The order of the low levels of BHeH⁶⁺ (line, R = 1.5 bohr)

Two electrons move in the continuum around fixed nuclei: He, B and H lie on a line in that order, with spacing R, where R = 1.5. In atomic units Ĥ = h₁ + h₂ + 1/r₁₂, with h = −∇²/2 − 2/r_He − 5/r_B − 1/r_H. Energies omit the nuclear repulsion, 5/1.5 + 10/1.5 + 2/3 ≈ 10.667. The point group is C∞v, of whose rotations about the z axis only multiples of 45° are used to sort the states. Levels are numbered 1¹Σ⁺, 2¹Σ⁺, … in each sector. How much of their order can be proved?

Bounds are rounded outwards (lower ones down, upper ones up). Gaps come from the printed numbers.

The states of h below −2.24 are counted by the eigenvalues above 1 of its Birman–Schwinger kernel. Expanding that in 1518 Sturmians, with a bound on the rest, shows that eigenvalue number 16 is at most 0.963, so there are only 15: 7×σ + 3×π + δ. Gaussian orbitals |i⟩ approximate those, and 6×σ + 3×π + δ more allow for correlation. Bounds on their residuals prove h ≥ Σ eᵢ|i⟩⟨i| − 2.24(1 − P), where P projects on all 29. These are the main ones used below, with their radius about the centre of charge, their mean inverse distance from each kind of centre (which shows where they sit) and their e:

orbital | √⟨r²⟩ | ⟨1/r_He⟩ | ⟨1/r_B⟩ | ⟨1/r_H⟩ | e
1σ | 0.392 | 0.67 | 5.00 | 0.67 | −14.504
2σ | 1.18 | 1.74 | 1.01 | 0.42 | −6.029
3σ | 1.30 | 0.48 | 1.25 | 1.09 | −5.039
1π | 1.04 | 0.64 | 1.30 | 0.59 | −4.952
4σ | 1.4 | 1.40 | 1.07 | 0.46 | −4.131
5σ | 1.9 | 0.53 | 0.76 | 1.06 | −3.176
2π | 1.7 | 0.75 | 0.70 | 0.49 | −3.157

Without repulsion a configuration has its bare energy, the sum of its e. A state with an electron outside P is only known to lie above −14.504 − 2.24 = −16.744, a ceiling on every bound from these orbitals. Bazley's projection restores part of the repulsion: by Cauchy–Schwarz, 1/r₁₂ is at least the operator that is (Q r₁₂ Q)⁻¹ on a set Q of configurations and 0 elsewhere, so that replacement lowers every level. Here Q holds all 841 products, and the true Ĥ in the same space gives upper bounds (14 s). Each gap is relative to the level's distance below the one-electron ion at −14.501.

level | leading configuration (uncertified) | its bare energy | lower | upper | gap
1¹Σ⁺ | (1σ)² 98% | −14.504 − 14.504 = −29.008 | −26.286 | −26.022 | 2.3%
1³Σ⁺ | 1σ 2σ 97% | −14.504 − 6.029 = −20.533 | −19.679 | −19.669 | 0.19%
2¹Σ⁺ | 1σ 2σ 96% | −14.504 − 6.029 = −20.533 | −19.625 | −19.602 | 0.45%
2³Σ⁺ | 1σ 3σ 97% | −14.504 − 5.039 = −19.543 | −18.578 | −18.559 | 0.47%
3¹Σ⁺ | 1σ 3σ 95% | −14.504 − 5.039 = −19.543 | −18.470 | −18.419 | 1.3%
1³Π | 1σ 1π 97% | −14.504 − 4.952 = −19.456 | −18.363 | −18.344 | 0.49%
1¹Π | 1σ 1π 95% | −14.504 − 4.952 = −19.456 | −18.265 | −18.225 | 1.1%
3³Σ⁺ | 1σ 4σ 97% | −14.504 − 4.131 = −18.635 | −17.777 | −17.739 | 1.2%
4¹Σ⁺ | 1σ 4σ 93% | −14.504 − 4.131 = −18.635 | −17.683 | −17.610 | 2.3%
2³Π | 1σ 2π 99% | −14.504 − 3.157 = −17.661 | −17.012 | −16.976 | 1.5%
4³Σ⁺ | 1σ 5σ 92% | −14.504 − 3.176 = −17.680 | −17.007 | −16.971 | 1.5%
2¹Π | 1σ 2π 98% | −14.504 − 3.157 = −17.661 | −17.004 | −16.964 | 1.6%
5¹Σ⁺ | 1σ 5σ 85% | −14.504 − 3.176 = −17.680 | −16.973 | −16.920 | 2.2%

The same calculation puts every other level at −16.744 or above, so exactly 5·1 + 2·2 + 4·3 + 2·6 = 33 states lie lower, counting each level's spin and spatial degeneracy. The proved order is 1¹Σ⁺ < 1³Σ⁺ < 2¹Σ⁺ < 2³Σ⁺ < 3¹Σ⁺ < 1³Π < 1¹Π < 3³Σ⁺ < 4¹Σ⁺ < {2³Π, 4³Σ⁺, 2¹Π, 5¹Σ⁺}, with chains of overlapping enclosures in braces. Within braces, 2³Π lies below 5¹Σ⁺.

Separate Temple–Lehmann bounds with correlated Gaussians narrow 1¹Σ⁺ to [−26.0346561, −26.0346347], 1³Σ⁺ to [−19.670238, −19.669934] and 1³Π to [−18.347049, −18.346493].

Where one configuration makes up at least half of both a triplet and a singlet of the same symmetry, the best of these enclosures test Hund's rule. The means are those of the pure configuration in each spin:

configuration | levels | ⟨r₁₂⟩ | ⟨1/r₁₂⟩ | singlet − triplet | lower level
1σ 2σ | 1³Σ⁺, 2¹Σ⁺ | 1.29, 1.26 | 0.909, 1.02 | [0.044934, 0.068238] | triplet
1σ 3σ | 2³Σ⁺, 3¹Σ⁺ | 1.17, 1.13 | 1.02, 1.22 | [0.089, 0.159] | triplet
1σ 1π | 1³Π, 1¹Π | 1.03, 0.969 | 1.17, 1.36 | [0.081493, 0.122049] | triplet
1σ 4σ | 3³Σ⁺, 4¹Σ⁺ | 1.40, 1.37 | 0.896, 1.05 | [0.056, 0.167] | triplet
1σ 2π | 2³Π, 2¹Π | 1.69, 1.69 | 0.691, 0.706 | [−0.028, 0.048] | undecided
1σ 5σ | 4³Σ⁺, 5¹Σ⁺ | 1.75, 1.74 | 0.720, 0.777 | [−0.002, 0.087] | undecided